Can H₅⁴⁺ as a piece of the body-centred cubic lattice hold together at any size?

Nuclei 1–5, each of charge 1, are fixed at (0,1,0), (1,0,1), (2,1,0), (2,3,2) and (3,2,1), in units of a/√3. An electron in ℝ³, at distances r₁, …, r₅ from them, has H = −½Δ − 1/r₁ − … − 1/r₅ in atomic units. Does its ground energy E(a), plus the nuclear repulsion, ever fall below hydrogen's −0.5? If the charges are multiplied by t, below which t* does some size fall under the scaled atom's −0.5t²?

Bounds are rounded outwards (lower ones down, upper ones up), with coefficients of −1/a² rounded up and sizes after "up to" rounded down. The gap comes from the printed bounds.

The point group is C₁, and no two sites are equivalent. The repulsion is u/a with u = 4/1 + 1/1.15 + 2/1.63 + 2/1.91 + 1/2, which with exact distances is between 7.63 and 7.64. So H₅⁴⁺ can be bound only where B = a(−0.5 − E) exceeds u.

Large a. For any vector field F, ‖∇ψ + Fψ‖² ≥ 0 shows that E is above the least value of W = potential + ½div F − ½F². Take F radial, of size Z(1 − r²/(0.5a)²), within 0.5a of each nucleus Z, and zero elsewhere. There the other charges Z′, at distances xa, attract by at most Φ/a + Gr/a², with Φ = Σ Z′/x and G = Σ Z′/(x(x − 0.5)). So W ≥ −Z²/2 − Φ/a − Gr/a² + (Z²r²/2 − 2Zr)/(0.5a)². Minimizing over r leaves −Z²/2 − Φ/a − (2 + 0.25G/Z)²/(0.5a²). Outside, W is harmonic, and it jumps up on leaving a sphere, so it is no lower. With exact distances and Φ and G rounded up, E is above the least of these:
site 1: Φ = 1/1 + 1/1.15 + 1/1.91 + 1/2 ≈ 2.89 and G = 1/(1×0.5) + 1/(1.15×0.655) + 1/(1.91×1.41) + 1/(2×1.5) ≈ 4.03, giving −0.5 − 2.89/a − 18.1/a²;
site 2: Φ = 2/1 + 1/1.63 + 1/1.91 ≈ 3.14 and G = 2/(1×0.5) + 1/(1.63×1.13) + 1/(1.91×1.41) ≈ 4.91, giving −0.5 − 3.14/a − 20.9/a²;
site 3: Φ = 2/1 + 1/1.15 + 1/1.63 ≈ 3.48 and G = 2/(1×0.5) + 1/(1.15×0.655) + 1/(1.63×1.13) ≈ 5.87, giving −0.5 − 3.48/a − 24.1/a²;
site 4: Φ = 1/1 + 1/1.63 + 1/1.91 + 1/2 ≈ 2.64 and G = 1/(1×0.5) + 1/(1.63×1.13) + 1/(1.91×1.41) + 1/(2×1.5) ≈ 3.25, giving −0.5 − 2.64/a − 15.9/a²;
site 5: Φ = 2/1 + 1/1.63 + 1/1.91 ≈ 3.14 and G = 2/(1×0.5) + 1/(1.63×1.13) + 1/(1.91×1.41) ≈ 4.91, giving −0.5 − 3.14/a − 20.9/a².

Small a. E rises with a (Lieb–Simon) from the united atom's −12.5, so B ≤ u up to a = 7.63/12 ≥ 0.63. Birman–Schwinger floors carry that on. They keep 4 shells of Sturmians a site, and overstate the attraction by giving all later shells the next one's strength, 1/5:
E(0.63) ≥ −5.28 covers a ≤ 7.63/4.78, so up to 1.5.
E(1.5) ≥ −2.98 covers a ≤ 7.63/2.48, so up to 3.
E(3) ≥ −1.89 covers a ≤ 7.63/1.39, so up to 5.4.
E(5.4) ≥ −1.63 covers a ≤ 7.63/1.13, so up to 6.7.
From 6.7 on, the large-a formula gives B ≤ 7.1 ≤ 7.63. So no size of this H₅⁴⁺ is bound. With 1, 2 and 3 shells the steps only get to 1.8, 3.4 and 5. It takes 4 steps with 4 shells (0.2 s) and 3 steps with 6 shells (0.6 s).

Charges times t, at size a/t, have t² times the energy and t³ times the repulsion, so t* = sup B/u. (Below it the cluster beats one atom and bare nuclei, though it may still break up in other ways.) The floors below use 8 shells, or where starred Neumann bracketing with a sphere around each nucleus. Between rows E rises, and a²E lies above its chord, being a minimum of functions linear in a. That gives a ceiling on B throughout the stretch from the row before. The last column, from Gaussians, is uncertified.
a | E ≥ | B ≤ | B ≤, throughout | B ≈
0.5 | −6.023 | 2.77 | 3.02 | 2.76
1 | −3.919 | 3.42 | 3.42 | 3.42
1.5 | −2.948 | 3.68 | 3.68 | 3.66
2 | −2.386 | 3.78 | 3.78 | 3.76
2.5 | −2.021 | 3.81 | 3.81 | 3.78
3 | −1.766 | 3.80 | 3.82 | 3.76
4 | −1.442 | 3.77 | 3.82 | 3.67
5 | −1.260 | 3.80 | 3.82 | 3.58
6 | −1.160 | 3.96 | 3.96 | 3.53
8 | −1.075 | 4.60 | 4.60 | 3.49
10 | −1.049 | 5.49 | 5.49 | 3.48
12 | −0.9456* | 5.35 | 5.50 | 3.48
Beyond 12, the large-a formula gives B ≤ 5.49. At a = 2.5 a Sturmian trial function has E ≤ −1.997, so B reaches 3.74. The ceiling 5.5 comes from 10 ≤ a ≤ 12, where B is really about 3.48, so most of the slack there is in the floors. So 3.74/7.64 ≤ t* ≤ 5.5/7.63, or t* is in [0.489, 0.721], a gap of 47% of the lower end.